Ground-state bootstrap of an anharmonic well in a magnetic field

A spinless particle of unit mass and charge moves in ℝ², with ħ = 1, in a uniform field B = 2 across the plane. H = ½(p − A)² + V, with A = ½B(−y, x) and
  V = 0.25(x² − 1)² + 3(y − x²)².
Bound the ground energy E₀ on both sides.

Bounds, including those on trial energies, are rounded outwards (lower ones down, upper ones up). Widths, growth factors and percentages come from the printed numbers, and keep two significant digits.

Expanded,
  H = 0.5p_x² + 0.5p_y² − xp_y + yp_x + 3.25x⁴ − 6x²y + 3.5y² + 0.25.
Means are averaged over the symmetry x → −x with complex conjugation. The equations of motion are
  i[H, x] = p_x + y
  i[H, y] = p_y − x
  i[H, p_x] = p_y − 13x³ + 12xy
  i[H, p_y] = −p_x + 6x² − 7y
and stationarity gives
  O = x: ⟨p_x⟩ + ⟨y⟩ = 0
  O = p_y: −⟨p_x⟩ + 6⟨x²⟩ − 7⟨y⟩ = 0
  O = xy: ⟨xp_y⟩ + ⟨yp_x⟩ − ⟨x²⟩ + ⟨y²⟩ = 0
  O = xp_x: ⟨p_x²⟩ + ⟨xp_y⟩ + ⟨yp_x⟩ − 13⟨x⁴⟩ + 12⟨x²y⟩ = 0
  O = yp_y: ⟨p_y²⟩ − ⟨xp_y⟩ − ⟨yp_x⟩ + 6⟨x²y⟩ − 7⟨y²⟩ = 0
No operator lowers the ground energy, so ⟨O†[H, O]⟩ ≥ 0:
  O = x − iy: −⟨xp_y⟩ + ⟨yp_x⟩ + ⟨x²⟩ + ⟨y²⟩ + 1 ≥ 0
  O = p_x + ip_y: −⟨p_x²⟩ − ⟨p_y²⟩ + 13⟨x³p_y⟩ + 6⟨x²p_x⟩ − 12⟨xyp_y⟩ − 7⟨yp_x⟩ + 19.5⟨x²⟩ − 6⟨y⟩ + 3.5 ≥ 0
  O = p_x − ip_y: ⟨p_x²⟩ + ⟨p_y²⟩ − 13⟨x³p_y⟩ − 6⟨x²p_x⟩ + 12⟨xyp_y⟩ + 7⟨yp_x⟩ + 19.5⟨x²⟩ − 6⟨y⟩ + 3.5 ≥ 0
  O = p_x − ix: −⟨p_x²⟩ + ⟨xp_y⟩ − ⟨yp_x⟩ − 13⟨x⁴⟩ + 12⟨x²y⟩ + 19.5⟨x²⟩ − 6⟨y⟩ + 0.5 ≥ 0
  O = p_y − iy: −⟨p_y²⟩ + ⟨xp_y⟩ − ⟨yp_x⟩ + 6⟨x²y⟩ − 7⟨y²⟩ + 4 ≥ 0
Products of x and p are Weyl-ordered.

The lowest Landau level and V ≥ 0 give E₀ ≥ 1. With mixed moments, H equals 1.6 + v†Gv, where the positive pivots of G's Gaussian elimination show that it is a sum of squares:
  v = (ip_y, p_x, y, x², ix, 1), G = [0.5, 0.289, 1.28, −0.993, −0.5, 0; 0.289, 0.5, 0.5, 0, −0.435, 0; 1.28, 0.5, 3.5, −3, −1.18, 0; −0.993, 0, −3, 3.25, 0.741, −0.285; −0.5, −0.435, −1.18, 0.741, 0.57, 0; 0, 0, 0, −0.285, 0, 0.365], pivots ≈ 0.50, 0.33, 0.050, 0.25, 0.0054, 0.033
So E₀ ≥ 1.6.

By themselves, squares O†O with O above weight 2 add nothing, since their leading terms can't cancel. They count in the rows that impose both ⟨O†O⟩ ≥ 0 and ⟨O†[H, O]⟩ ≥ 0. The weights are 1 for x and 2 for y and each momentum. The table has the least and greatest ⟨H⟩ that the constraints allow, for all O up to a weight, from exactly checked semidefinite duals. The width between them is relative to E₀ − min V ≈ 2.31.

constraints | free moments | lower | upper | width | seconds
squares only | 11 | 1.65 | none | — | 0.01
both, weight 2 | 5 | 1.65 | 4.05 | 1.0 | 0.02
both, weight 3 | 11 | 2.299 | 2.45 | 0.065 | 0.04
both, weight 4 | 19 | 2.31048 | 2.31178 | 5.6×10⁻⁴ | 0.1
both, weight 5 | 34 | 2.310831 | 2.310870 | 1.7×10⁻⁵ | 0.3
both, weight 6 | 46 | 2.31084254 | 2.31084274 | 8.7×10⁻⁸ | 1

A trial state with 46 oscillator states a mode gives E₀ ≤ 2.31084264. With constraints left out at weight 4, each bound's distance from the opposite end of the best interval, [2.31084254, 2.31084264], grows by the factor in brackets:

restriction | lower | upper
momenta appear in no product | 2.228 (×230) | 3.63 (×1400)
no product of two momenta | 2.3085 (×6.5) | 2.3186 (×8.3)
no O above weight 2 mixes variables | 2.250 (×170) | 2.67 (×380)
⟨O†[H, O]⟩ ≥ 0 only to weight 3, stationarity kept | 2.3009 (×27) | 2.45 (×150)
⟨O†O⟩ only to weight 3 | 2.3037 (×20) | 2.3149 (×4.3)

With ⟨H⟩ at most the trial state's energy, the constraints bound other means, beside uncertified values.

mean of | certified at weight 4 | an optimum with squares only
L = xp_y − yp_x | [0.1778, 0.1789] | 1.99
x² + y² | [0.6147, 0.6161] | 2.57
y | [0.2975, 0.2987] | 1.13
x² − y² | [−0.0200, −0.0185] | −0.31
(x² + y²)² | [0.8697, 0.8768] | not fixed

The trial states (x + iy)ᵐ exp(−(x² + y²)/4v) have energies
  m = 0: 0.25/v + 0.25 + 3.5v + 9.75v² ≤ 2.583 at v = 0.19
  m = 1: 0.5/v − 0.75 + 7v + 29.25v² ≤ 4.227 at v = 0.17
At B = 0, weight 4 and a trial state put the ground energy in [2.08096, 2.08130], so the diamagnetic shift is in [0.229542, 0.229883]. Keeping the zero-field state adds B²⟨x² + y²⟩/8 ≈ 0.339, which is 47% above the shift's upper bound. In other fields, at weight 4:

B | E₀ | ⟨xp_y − yp_x⟩
1 | [2.1405, 2.1419] | [0.0944, 0.0953]
3 | [2.5697, 2.5710] | [0.2481, 0.2503]
4 | [2.89537, 2.89630] | [0.3098, 0.3120]